Lehmann's bounds on three ¹A₁ levels of He₂H³⁺ (equilateral triangle, R = 2.5 bohr)

Two electrons move in the continuum around fixed nuclei: He(1), He(2) and H form an equilateral triangle of side R, where R = 2.5. In atomic units Ĥ = h₁ + h₂ + 1/r₁₂, with h = −∇²/2 − 2/r_He(1) − 2/r_He(2) − 1/r_H. Energies omit the nuclear repulsion, 2·2/2.5 + 4/2.5 = 3.2. The point group is C2v, with He(1) at (0, 1.25, −0.43), He(2) at (0, −1.25, −0.43) and H at (0, 0, 1.73). In the sector ¹A₁ (totally symmetric), the levels are E₀ ≤ E₁ ≤ …, with each multiplet counted once. Enclose the lowest few together.

Energy bounds are rounded outwards (lower ones and ρ down, upper ones up), and certified gaps are rounded up. Heights above E₀ and their percentages come from the printed bounds.

The states of h below −0.65 are counted by the eigenvalues above 1 of its Birman–Schwinger kernel. Expanding that in 1950 Sturmians, with a bound on the rest, shows that eigenvalue number 28 is at most 0.967, so there are only 27: 11×a₁ + 7×b₂ + 6×b₁ + 3×a₂. Gaussian orbitals |i⟩ approximate those, and 2×b₁ + 3×a₁ + 3×b₂ + a₂ more allow for correlation. Bounds on their residuals prove h ≥ Σ eᵢ|i⟩⟨i| − 0.65(1 − P), where P projects on all 36. These are the main ones used below, with their radius about the centre of charge, their mean inverse distance from each kind of centre (which shows where they sit) and their e:

orbital | √⟨r²⟩ | ⟨1/r_He(1)⟩ | ⟨1/r_H⟩ | e
1a₁ | 1.44 | 1.15 | 0.43 | −3.3193
1b₂ | 1.55 | 1.26 | 0.40 | −3.1119
2a₁ | 1.87 | 0.52 | 1.08 | −2.0729
3a₁ | 2.0 | 0.66 | 0.36 | −1.5856
4a₁ | 2.7 | 0.47 | 0.41 | −1.4138
2b₂ | 2.5 | 0.48 | 0.49 | −1.3695
5a₁ | 2.7 | 0.44 | 0.56 | −1.2285

Without repulsion a configuration has its bare energy, the sum of its e. A state with an electron outside P is only known to lie above −3.3193 − 0.65 = −3.9693, a ceiling on every bound from these orbitals. Bazley's projection restores part of the repulsion: by Cauchy–Schwarz, 1/r₁₂ is at least the operator that is (Q r₁₂ Q)⁻¹ on a set Q of configurations and 0 elsewhere, so that replacement lowers every level.

Alone in Q, a configuration is lifted by 1/⟨r₁₂⟩, which is less than its true ⟨1/r₁₂⟩, while the others stay at their bare energies. The lowest few are:

sector | configuration | bare | ⟨r₁₂⟩ | bare + 1/⟨r₁₂⟩ | ⟨1/r₁₂⟩
¹A₁ | (1a₁)² | −3.3193 − 3.3193 = −6.6386 | 1.765 | −6.07 | 0.823
¹A₁ | (1b₂)² | −3.1119 − 3.1119 = −6.2238 | 1.859 | −5.69 | 0.867
¹A₁ | 1a₁ 2a₁ | −3.3193 − 2.0729 = −5.3922 | 2.307 | −4.96 | 0.549
¹A₁ | 1a₁ 3a₁ | −3.3193 − 1.5856 = −4.9049 | 2.105 | −4.43 | 0.677
¹A₁ | 1a₁ 4a₁ | −3.3193 − 1.4138 = −4.7331 | 2.748 | −4.37 | 0.494
¹A₁ | 1a₁ 5a₁ | −3.3193 − 1.2285 = −4.5478 | 2.913 | −4.20 | 0.435
¹A₁ | 1b₂ 2b₂ | −3.1119 − 1.3695 = −4.4814 | 2.778 | −4.12 | 0.488

That projection supplies a ρ ≤ Eₙ. Take the lowest n Ritz functions ψ of K correlated Gaussians, with upper bounds λ and residuals r = (Ĥ − λ)ψ. If their matrix of (Ĥ − x)(Ĥ − ρ) has k negative eigenvalues, then at least k levels lie between x and ρ, so Eₙ₋ₖ > x. That is Lehmann's bound. Even with half its kinetic energy, h is certified to stay above −6. So with T the electrons' kinetic energy and any s > 0, Ĥ + c ≥ (T + s)/2 for c = 12 + s/2. Dividing the product by Ĥ + c gives a weighted bound, in which (ρ + c)μ takes the place of ‖r‖² when x is near λ, for a certified μ ≥ 2⟨r|(T + s)⁻¹|r⟩. For comparison, "one by one" estimates the gap from applying that to single functions from the top down, each taking as its ρ the better of the result for the level above and Bazley's bound on it.

¹A₁ has 14·15/2 (a₁⊗a₁) + 10·11/2 (b₂⊗b₂) + 8·9/2 (b₁⊗b₁) + 4·5/2 (a₂⊗a₂) = 206 configurations. With Q made from the lowest orbitals:

orbitals | size of Q | E₀ ≥ | E₁ ≥ | E₂ ≥ | E₃ ≥
1 | 1 | −6.2238 | −6.0722 | −5.3922 | −4.9049
2 | 2 | −6.0981 | −5.4534 | −5.3922 | −4.9049
3 | 4 | −6.0976 | −5.4502 | −4.9339 | −4.9049
4 | 5 | −6.0969 | −5.4489 | −4.9337 | −4.9049
6 | 12 | −6.0862 | −5.4313 | −4.9308 | −4.5478
9 | 20 | −6.0855 | −5.4238 | −4.9213 | −4.3911
13 | 34 | −6.0846 | −5.4139 | −4.9135 | −4.3903
27 | 121 | −6.0822 | −5.4033 | −4.9101 | −4.3738
31 | 161 | −6.0764 | −5.3901 | −4.9057 | −4.3606
36 | 206 | −6.0728 | −5.3519 | −4.8969 | −4.3497

Take n = 3, ρ = −4.35, s = 2 and c = 13. In brackets is each Ritz value's gap to its weighted lower bound, with both rounded outwards:

K | λ₀ | λ₁ | λ₂ | seconds
12 | −6.051 (0.151) | −5.246 (0.779) | −4.821 (0.994) | 0.6
24 | −6.057 (0.055) | −5.278 (0.132) | −4.855 (0.394) | 1.1
48 | −6.060 (0.012) | −5.283 (0.025) | −4.866 (0.067) | 3.1
96 | −6.0617 (0.0012) | −5.2845 (0.0038) | −4.867 (0.012) | 8.7
192 | −6.06180 (0.00018) | −5.28464 (0.00046) | −4.8681 (0.0014) | 33
384 | −6.061812 (0.000022) | −5.284665 (0.000062) | −4.86818 (0.00018) | 150

At K = 384, the certified gaps compare with the estimates from the matrix's diagonal alone:

level | ‖r‖²/(ρ − λ) | unweighted gap | μ(ρ + c)/(ρ − λ) | weighted gap | one by one
E₀ | 0.137/1.711812 ≈ 0.080 | 0.082 | 4.10×10⁻⁶·8.65/1.711812 ≈ 2.1×10⁻⁵ | 0.000022 | 4.1×10⁻⁵
E₁ | 0.122/0.934665 ≈ 0.13 | 0.14 | 6.55×10⁻⁶·8.65/0.934665 ≈ 6.1×10⁻⁵ | 0.000062 | 0.00013
E₂ | 0.0883/0.51818 ≈ 0.17 | 0.17 | 1.02×10⁻⁵·8.65/0.51818 ≈ 0.00017 | 0.00018 | 0.00017

level | leading configurations (uncertified) | best enclosure | height above E₀
E₀ | (1a₁)² 75%, (1b₂)² 24% | [−6.061834, −6.061812] | —
E₁ | (1b₂)² 65%, (1a₁)² 21% | [−5.284727, −5.284665] | [0.777085, 0.777169] (±0.0054%)
E₂ | 1a₁ 2a₁ 86% | [−4.86836, −4.86818] | [1.193452, 1.193654] (±0.0085%)